Quantum Max Cut on a hexagonal antiprism, with weights

On 12 qubits, hᵢⱼ = (1 − SWAPᵢⱼ)/2 projects on a singlet. Bound the top eigenvalue λ of Σ w hᵢⱼ over the 24 edges:
w = 3 on 1–2, 1–6, 2–3, 3–4, 4–5, 5–6, 7–8, 7–12, 8–9, 9–10, 10–11, 11–12
w = 1 on 1–7, 1–8, 2–8, 2–9, 3–9, 3–10, 4–10, 4–11, 5–11, 5–12, 6–7, 6–12

Bounds are rounded outwards (lower ones down, upper ones up). Percentages come from the printed bounds, and the share of λ that the matching achieves is rounded down.

Any state's score bounds λ from below. A maximum cut, {1,3,5,8,10,12} | {2,4,6,7,9,11}, misses 1–8, 2–9, 3–10, 4–11, 5–12, 6–7, and scores 42/2 as a product state. Singlets on the matching 1–6, 2–3, 4–5, 7–12, 8–9, 10–11 leave 1/4 on the other edges, and score 18 + 30/4 = 25.5.

From above, a star of d edges has Σh ≤ (d+1)/2, so the positive parts of 2⟨h⟩ − 1 form a fractional matching. Its dual, yᵢ + yⱼ ≥ w with y = 3 on {1,3,5}, 2 on {8,10,12} and 1 on {7,9,11} (0 elsewhere), gives λ ≤ (48 + 18)/2 = 33.

Squares of Hermitian operators are nonnegative, and expand by h² = h and {hᵢⱼ, hᵢₖ} = (hᵢⱼ + hᵢₖ − hⱼₖ)/2. Images are under the 24 symmetries generated by (2 6)(3 5)(7 8)(9 12)(10 11), (1 2 3 4 5 6)(7 8 9 10 11 12) and (1 7 6 12 5 11 4 10 3 9 2 8).
  (5 − 3(h₁,₂ + h₁,₆) − (h₁,₇ + h₁,₈))² = 25 − 13.5(h₁,₂ + h₁,₆) − 5.5(h₁,₇ + h₁,₈) − 4.5h₂,₆ − 1.5(h₂,₇ + h₂,₈ + h₆,₇ + h₆,₈) − 0.5h₇,₈, weight 1, 12 images
  (8 − 5(h₁,₂ + h₁,₆) − (h₁,₇ + h₁,₈))² = 64 − 37.5(h₁,₂ + h₁,₆) − 9.5(h₁,₇ + h₁,₈) − 12.5h₂,₆ − 2.5(h₂,₇ + h₂,₈ + h₆,₇ + h₆,₈) − 0.5h₇,₈, weight 3, 12 images
The weighted sum is ≥ 0, with constant 12×25 + 12×3×64 = 2604. Dropping non-edges, each coefficient of −h should reach 85w:
  12 edges like 1–2: 2×13.5 + 0.5 + 2×3×37.5 + 3×0.5 = 254, short by 1 each
  12 edges like 1–7: 2×5.5 + 2×1.5 + 2×3×9.5 + 2×3×2.5 = 86
Since h ≤ 1, λ ≤ (2604 + 12)/85 < 30.7765.

Diagonalization certifies 28.8811 ≤ λ ≤ 28.8812. Measured from the lower end, the stars are 14% off and these squares 6.6%. At level k of a hierarchy, a semidefinite program finds the best sum of squares of degree-k polynomials in Paulis or swaps:
  Pauli level 1 (6 moments): λ ≤ 39.0001, 35% off
  swap level 1 (90 moments): λ ≤ 29.1938, 1.1% off
  Pauli level 2 (90 moments, 0.2 s): λ ≤ 28.9082, 0.094% off
  swap level 1 plus products of two edges (518 moments, 2 s): λ ≤ 28.8812, <0.001% off

Uncertified ⟨h⟩ at swap level 1 (in brackets, the top eigenstate), for one edge of each symmetry class: 0.71 (0.72) on 1–2, 0.30 (0.26) on 1–7.

Total spin 6 scores 0. For each lower total spin S, the top eigenvalue, and its bound from swap level 1 with ⟨hS²⟩ = S(S+1)⟨h⟩ imposed:
  S = 5, irrep [11,1], dimension 12 − 1 = 11: 7; bound 7.712
  S = 4, irrep [10,2], dimension 66 − 12 = 54: 13.723; bound 14.925
  S = 3, irrep [9,3], dimension 220 − 66 = 154: 19.251; bound 20.938
  S = 2, irrep [8,4], dimension 495 − 220 = 275: 24.458; bound 25.353
  S = 1, irrep [7,5], dimension 792 − 495 = 297: 26.840; bound 28.133
  S = 0, irrep [6,6], dimension 924 − 792 = 132: 28.881; bound 29.194
Only S = 0 has a bound reaching λ.

By the printed squares alone, the matching achieves 25.5/30.7765 ≥ 82.8% of λ.